Two equal rooms joined by two doors

The hard box 0 < x < 14, 0 < y < 6 has a thin hard wall at x = 7, open for 0 < y < 2 and 4 < y < 6. Bound the lowest levels of the continuum −∇².

Bounds, including those on the lowest level's shift, are rounded outwards (lower ones down, upper ones up). Gaps and the shift come from the printed numbers.

Without the wall, the first levels are 29π²/882 = 0.3245 and 85π²/1764 = 0.47558. With the doors shut, the first is 85π²/1764 = 0.47558. At energy E, the mode sin qy with q = mπ/6 has κ = √(q² − E), and with unit value at the wall and zero at both ends, its slope drops there by D = 2κ coth 7κ.

Weinstein's method lowers the levels by relaxing ψ = 0 on the wall to the single condition ∫gψ dy = 0. Take g = 2 on (2, 2.25), 1 on (2.25, 3.75) and 2 on (3.75, 4), so that G = ∫g sin qy dy = [2 cos(2q) − cos(9q/4) + cos(15q/4) − 2 cos(4q)]/q. At E = 0.458:

m | κ | D | G | G²/D ≤
1 | 0.4287707i | −6.0765 | 2.3580 | −0.9150
3 | 1.41753 | 2.8351 | −1.37016 | 0.6622
5 | 2.529 | 5.058 | 0.058 | 0.0007
7 | 3.602 | 7.204 | 0.7545 | 0.0791
9 | 4.6635 | 9.327 | −0.6864 | 0.0506
11 | 5.720 | 11.44 | 0.026 | 0.0001
13 | 6.773 | 13.55 | 0.565 | 0.0236
15 | 7.825 | 15.65 | −0.607 | 0.0236
17 | 8.875 | 17.75 | 0.139 | 0.0011
19 | 9.925 | 19.85 | 0.387 | 0.0076

The modes that the table skips have G = 0. The later terms add at most 0.0333, for a total of at most −0.0331. A negative total means that the constraint removes the one level below E, so λ₁ ≥ 0.458. From above, let ψ solve −∇²ψ = Eψ in each room. Across the doors it is piecewise linear, with 0 at the ends and 5 at 1, 6 at 1.5, 6 at 4.5 and 5 at 5. Its transform is F = [3 sin(q) + 14 sin(3q/2) − 12 sin(2q) − 12 sin(4q) + 14 sin(9q/2) + 3 sin(5q)]/q². At E = 0.462:

m | κ | D | F | F²D ≤
1 | 0.43341i | −8.016 | 7.3476 | −432.7
3 | 1.416 | 2.832 | 10.456 | 309.7
5 | 2.528 | 5.056 | 0.582 | 1.8
7 | 3.6016 | 7.203 | −3.244 | 75.9
9 | 4.663 | 9.326 | 0.6214 | 3.7
11 | 5.719 | 11.44 | 1.133 | 14.7
13 | 6.773 | 13.55 | −0.811 | 9.0
15 | 7.825 | 15.65 | −0.224 | 0.8
17 | 8.875 | 17.75 | 0.550 | 5.4
19 | 9.925 | 19.85 | −0.040 | 0.1

The modes that the table skips have F = 0. The later terms add at most 4.9, for a total of at most −6.7. This has the sign of ∫|∇ψ|² − Eψ², so λ₁ ≤ 0.462. With several functions of each kind the sums become matrices, whose negative eigenvalues count the levels. The first row below starts afresh, with a constant g on each piece of wall and a single hat function in each door, and later rows subdivide these, most finely near the wall's tips. Levels that the first row already fixes to within 0.05% are left out.

functions g, ψ | λ₁ | λ₃ | λ₅ | λ₁'s gap/shift | time
1, 2 | 0.4568 to 0.4651 | 0.996 to 1.033 | 1.14 to 1.26 | 51% | 0.1 s
6, 6 | 0.4585 to 0.4606 | 1.005 to 1.014 | 1.237 to 1.245 | 13% | 0.1 s
10, 12 | 0.45920 to 0.45970 | 1.007 to 1.011 | 1.239 to 1.242 | 3.1% | 0.2 s
20, 26 | 0.459410 to 0.459455 | 1.008 to 1.010 | 1.240 to 1.241 | 0.28% | 0.4 s

The shift of λ₁ from the shut room is 0.01612 to 0.01617, and the table divides by the first. This shift is also the splitting from the lowest odd state, since that ignores the doors.